One hole at infinite repulsion on a sawtooth ring of three triangles

Five electrons, at most one to a site, move with the hopping T for each spin, whose one-particle matrix is also called T. For this Hamiltonian H, enclose the lowest eigenvalue E₀, and compare it with the fully polarized states, for
  (a) T = (3c₁†c₂ + 2c₁†c₃ + 2c₁†c₅ + 3c₁†c₆ + 3c₂†c₃ + 3c₃†c₄ + 2c₃†c₅ + 3c₄†c₅ + 3c₅†c₆ + h.c.)
  (b) T = (c₁†c₂ + 3c₁†c₃ + 3c₁†c₅ + c₁†c₆ + c₂†c₃ + c₃†c₄ + 3c₃†c₅ + c₄†c₅ + c₅†c₆ + h.c.)
  (c) T = (c₁†c₂ + 2c₁†c₃ + 2c₁†c₅ + c₁†c₆ + c₂†c₃ + c₃†c₄ + 2c₃†c₅ + c₄†c₅ + c₅†c₆ + h.c.)
  (d) T = (c₁†c₂ + c₁†c₃ + c₁†c₅ + c₁†c₆ + c₂†c₃ + c₃†c₄ + c₃†c₅ + c₄†c₅ + c₅†c₆ + h.c.)

Bounds are rounded outwards (lower ones down, upper ones up). Percentages come from the rounded numbers as printed.

(a) Split a state by the hole's site. Each hop maps one part unitarily onto another, so by Cauchy–Schwarz the energy is at least that of one particle whose amplitudes are the parts' norms, with every hopping negative (Nagaoka). For a positive vector, the least ratio of image to vector bounds that matrix from below. The negative hoppings map (18, 13, 18, 13, 18, 13) to (−150, −108, −150, −108, −150, −108), so E₀ ≥ −25/3 ≥ −8.3334.

Among polarized electrons the hole moves with −T. Here −T already has only negative hoppings, so a polarized state is a ground state. The amplitudes (7, 5, 7, 5, 7, 5) go to (−58, −42, −58, −42, −58, −42), and ⟨H⟩ = −1848/222 = −308/37 ≤ −8.3243.

Hence −8.3334 ≤ E₀ ≤ −8.3243, a gap of 0.11% of the trial energy's depth below the spectrum's mean (at 0). Numerically (uncertified) E₀ ≈ −8.32456, so the lower bound has 97% of the slack.

(b) The negative hoppings map (23, 7, 23, 7, 23, 7) to (−152, −46, −152, −46, −152, −46), so E₀ ≥ −152/23 ≥ −6.6087.

Here −T already has only negative hoppings, so a polarized state is a ground state. The amplitudes (7, 2, 7, 2, 7, 2) go to (−46, −14, −46, −14, −46, −14), and ⟨H⟩ = −1050/159 = −350/53 ≤ −6.6037.

Hence −6.6087 ≤ E₀ ≤ −6.6037, a gap of 0.076% of the trial energy's depth below the spectrum's mean (at 0). Numerically E₀ ≈ −6.60555, so the lower bound has 63% of the slack.

(c) The negative hoppings map (12, 5, 12, 5, 12, 5) to (−58, −24, −58, −24, −58, −24), so E₀ ≥ −29/6 ≥ −4.8334.

Here −T already has only negative hoppings, so a polarized state is a ground state. The amplitudes (5, 2, 5, 2, 5, 2) go to (−24, −10, −24, −10, −24, −10), and ⟨H⟩ = −420/87 = −140/29 ≤ −4.8275.

Hence −4.8334 ≤ E₀ ≤ −4.8275, a gap of 0.12% of the trial energy's depth below the spectrum's mean (at 0). Numerically E₀ ≈ −4.82843, so the lower bound has 84% of the slack.

(d) The negative hoppings map (21, 13, 21, 13, 21, 13) to (−68, −42, −68, −42, −68, −42), so E₀ ≥ −68/21 ≥ −3.2381.

Here −T already has only negative hoppings, so a polarized state is a ground state. The amplitudes (5, 3, 5, 3, 5, 3) go to (−16, −10, −16, −10, −16, −10), and ⟨H⟩ = −330/102 = −55/17 ≤ −3.2352.

Hence −3.2381 ≤ E₀ ≤ −3.2352, a gap of 0.090% of the trial energy's depth below the spectrum's mean (at 0). Numerically E₀ ≈ −3.23607, so the lower bound has 70% of the slack.